The fourth heavy-hole miniband of a GaAs/AlGaAs superlattice with seven layers in 21.2 nm

At zero in-plane momentum, a heavy hole's envelope u(z) has H = −(d/dz) p (d/dz) + V, with p = (38.1/m) meV nm² for a relative mass m. These model layers repeat without end:

layer | material | d (nm) | V (meV) | m
1 | Al0.3Ga0.7As | 2 | 150 | 0.38
2 | GaAs | 5 | 0 | 0.35
3 | Al0.1Ga0.9As | 1.5 | 50 | 0.36
4 | Al0.3Ga0.7As | 1.2 | 150 | 0.38
5 | GaAs | 5 | 0 | 0.35
6 | Al0.3Ga0.7As | 1.5 | 150 | 0.38
7 | GaAs | 5 | 0 | 0.35

Enclose miniband 4 for all Bloch vectors, in meV.

All bounds are rounded outwards (lower ones down, upper ones up). Widths, gaps and percentages come from the printed bounds.

A free (Neumann) cut lets u jump, so it can only lower the levels. A hard (Dirichlet) one forces u = 0, and can only raise them. Neither leaves any dependence on the Bloch vector. Cutting all seven interfaces leaves boxes with levels V + p(jπ/d)², from j = 0 if free and j = 1 if hard. Here p ≈ 100.26, 108.86, 105.83, 100.26, 108.86, 100.26, 108.86 and pπ²/d² ≈ 247.4, 42.98, 464.2, 687.2, 42.98, 439.8, 42.98. Rounded outwards, the free levels start 0, 0, 0, 42, 42 and the hard ones 43, 43, 43, 172, 172.

Cutting through the middles of layers 1, 4 and 6 leaves three wells.

between layers | lowest free levels ≥ | lowest hard levels ≤
1 and 4 | 18.3, 66.7, 127.8 | 21.3, 81.8, 173.1
4 and 6 | 18.3, 73.1 | 28.0, 111.7
6 and 1 | 20.0, 76.9 | 26.3, 104.6

Sorted, these put miniband 4 in [66.7, 81.8] and miniband 5 above 73.1, which doesn't separate them.

Each level is certified by a count. A layer's solution with end values u and w gives ⟨H − E⟩ = a(u² + w²) − 2buw, where q = √(|E − V|/p), a = pq cot qd and b = pq/sin qd (hyperbolic if E < V). Adding these forms gives an exact Schur complement, a cyclic matrix in which neighbouring interfaces couple by −b (the last by +b if u is antiperiodic). So the levels below E number Σ ⌊qd/π⌋, over layers with E > V, plus that matrix's negative pivots (Wittrick–Williams).

By Floquet theory the bottom of miniband 4 is the fourth antiperiodic level. At E = 70, with p and q unrounded in the later columns:

layer | E − V | q | qd | a | b
1 | −80 | 0.8933 | 1.787 | 94.73 | 30.88
2 | 70 | 0.8019 | 4.010 | 73.96 | −114.41
3 | 20 | 0.4347 | 0.652 | 60.26 | 75.82
4 | −80 | 0.8933 | 1.072 | 113.34 | 69.46
5 | 70 | 0.8019 | 4.010 | 73.96 | −114.41
6 | −80 | 0.8933 | 1.340 | 102.75 | 50.36
7 | 70 | 0.8019 | 4.010 | 73.96 | −114.41

From the interface before layer 1, the diagonal is 168.69, 168.69, 134.22, 173.60, 187.30, 176.71, 176.71 and the corner entry −114.41. These rounded entries have pivots 169, 163, 53.9, 67.0, 115, 63.2, 0.91, of the same signs as the exact ones, so the count is 3 + 0 = 3 and the bottom is above 70.

The top of miniband 4 is the fourth periodic level. At E = 72.1:

layer | E − V | q | qd | a | b
1 | −77.9 | 0.8815 | 1.763 | 93.74 | 31.24
2 | 72.1 | 0.8138 | 4.069 | 66.40 | −110.71
3 | 22.1 | 0.4570 | 0.685 | 59.14 | 76.40
4 | −77.9 | 0.8815 | 1.058 | 112.61 | 69.79
5 | 72.1 | 0.8138 | 4.069 | 66.40 | −110.71
6 | −77.9 | 0.8815 | 1.322 | 101.90 | 50.72
7 | 72.1 | 0.8138 | 4.069 | 66.40 | −110.71

From the interface before layer 1, the diagonal is 160.14, 160.14, 125.54, 171.75, 179.01, 168.30, 168.30 and the corner entry 110.71. These rounded entries have pivots 160, 154, 46.0, 44.8, 70.3, −6.1, 71.5, of the same signs as the exact ones, so the count is 3 + 1 = 4 and the top is below 72.1.

Bisecting on the same count gives the levels for each choice of cut:

cut at | bottom ≥ | top ≤ | excess over the last row's width | time
every interface | 42 | 172 | 6433% | –
every barrier | 66.7 | 81.8 | 659% | 0.5 s
middle of layer 1 only | 68.71 | 74.41 | 186% | 0.1 s on average
middle of layer 2 only | 25.6 | 79.5 | 2609% | –
middle of layer 3 only | 63.9 | 80.9 | 754% | –
middle of layer 4 only | 69.03 | 75.79 | 240% | –
middle of layer 5 only | 25.9 | 79.1 | 2573% | –
middle of layer 6 only | 69.94 | 72.12 | 9.5% | –
middle of layer 7 only | 25.8 | 79.9 | 2619% | –
no cut | 70.02 | 72.01 | – | 0.1 s

The free cut in layer 1 loses about 1.3 at the bottom. Adding γu² just after it and subtracting γu² just before it changes nothing in the uncut crystal, but makes the bound 69.63 at γ = 20, 70.02 at γ = 39 and 60.22 at γ = 78 meV nm. These γ are chosen from the uncut crystal's edge state, as about half, once and twice its p(du/dz)/u ≈ 39.1 there.

With no cut, the bottom is also at most 70.03 and the top at least 72.00, so the width lies in [1.97, 1.99]. Miniband 3 ends in [25.42, 25.43], so the gap below lies in [44.59, 44.61]. Miniband 5 starts in [80.84, 80.85], so the gap above lies in [8.83, 8.85].